Three proposed lower bounds for three attracting masses, 1, 5 and 9

In the 3D continuum (ħ = 1), three particles with masses 1, 5 and 9 have
H = p₁²/2 + p₂²/10 + p₃²/18 − 2/r₁₂ − 3/r₁₃ − 2/r₂₃.
E is the bottom of the spectrum at zero total momentum.
Test these claims.
(a) Replace each −g/r by its tangent in r², −3g/(2d) + gr²/(2d³), with g/d³ = 2mᵢmⱼ. All six modes then have frequency √30, so E ≥ 3√30 − 1.5·(40^(1/3) + 162^(1/3) + 360^(1/3)).
(b) With reduced masses 5/6, 0.9 and 45/14, no pair can lie below its own ground state, so E ≥ −5/3 − 4.05 − 45/7.
(c) Give the pairs 2/5, 2/3 and 14/15 of their own relative kinetic energy, which divides their ground states by those numbers: E ≥ −(5/3)/(2/5) − 4.05/(2/3) − (45/7)/(14/15).

Final and intermediate bounds are rounded outwards (lower ones down, upper ones up) unless marked otherwise, with their coefficients rounded in the safe direction. Gaps come from the printed bounds.

1. A trial state. Any state's mean energy bounds E from above. Put r₁₂ = x + y, r₁₃ = x + z, r₂₃ = y + z, with volume r₁₂r₁₃r₂₃ dx dy dz. For the weight exp(−αx − βy − γz), let Π = αβγ. In units of 1/Π³, the overlap (the integral of 1) is 2(α + β + γ)(αβ + αγ + βγ) − 4Π, and the integral of 1/r₁₂ is 2α²β² + (α + β + γ)Π. By parts, ψ = e^(−F) has ⟨p²⟩ = ⟨∇²F⟩/2. Take ψ = exp(−r₁₂/2 − r₁₃ − 5r₂₃/2).
ψ² has (α, β, γ) = (3, 6, 7), Π = 126 and overlap 2·16·81 − 4·126 = 2088. 1/r₁₂ gives 2·18² + 2016 = 2664, 1/r₁₃ gives 2·21² + 2016 = 2898 and 1/r₂₃ gives 2·42² + 2016 = 5544.
Then p₁² gives (1/2)·2664 + 2898 = 4230, p₂² gives (1/2)·2664 + (5/2)·5544 = 15192 and p₃² gives 2898 + (5/2)·5544 = 16758. The kinetic energy is (1/2)·4230 + 0.1·15192 + (1/18)·16758 = 4565.2 and the net attraction is 2·2664 + 3·2898 + 2·5544 = 25110.
Multiplying the exponents by λ gives ⟨H⟩ ≤ 2.1864λ² − 12.025λ. At λ ≈ 2.750, E ≤ −12.025²/(4·2.1864) ≤ −16.53.

2. A bound that holds. Each of these momenta is conjugate to its pair's separation, and is squared using p₁ + p₂ + p₃ = 0:
k₁₂ = 0.8p₁ − p₂/5, k₁₂² = 0.8p₁² + p₂²/5 − 0.16p₃²
k₁₃ = 0.9p₁ − p₃/10, k₁₃² = 0.9p₁² − 0.09p₂² + p₃²/10
k₂₃ = 0.6p₂ − 0.4p₃, k₂₃² = −0.24p₁² + 0.6p₂² + 0.4p₃²
The kinetic energy is at least 75k₁₂²/308 + 95k₁₃²/252 + 25k₂₃²/176, term by term:
p₁²: 0.8·(75/308) + 0.9·(95/252) − 0.24·(25/176) = 1/2
p₂²: 0.2·(75/308) − 0.09·(95/252) + 0.6·(25/176) = 0.1
p₃²: −0.16·(75/308) + 0.1·(95/252) + 0.4·(25/176) = 1/18
As ak² − g/r ≥ −g²/(4a), E ≥ −(4/(75/308) + 9/(95/252) + 4/(25/176))/4 ≥ −17.12.

3. The claims.
(a) comes to −7.55 (rounded down), and is false: the trial state lies at least 8.98 below it. −1/r is concave in r², so its tangents lie above it, and the number is an upper bound.
(b) comes to −12.15 (rounded down), and is false: the trial state lies at least 4.38 below it. At zero total momentum the pairs' kinetic energies add up to the total only with the weights (mᵢ + mⱼ)/15, which are 2/5, 2/3 and 14/15.
(c) comes to −17.13 (rounded down), and is sound. At zero total momentum the pairs' kinetic energies add up to the total with the weights (mᵢ + mⱼ)/15, which are 2/5, 2/3 and 14/15.

Result: −17.12 ≤ E ≤ −16.53. Relative to the trial state's total binding, 16.53, the gaps are 3.6% (shared kinetic energy) and 3.6% (claim (c)).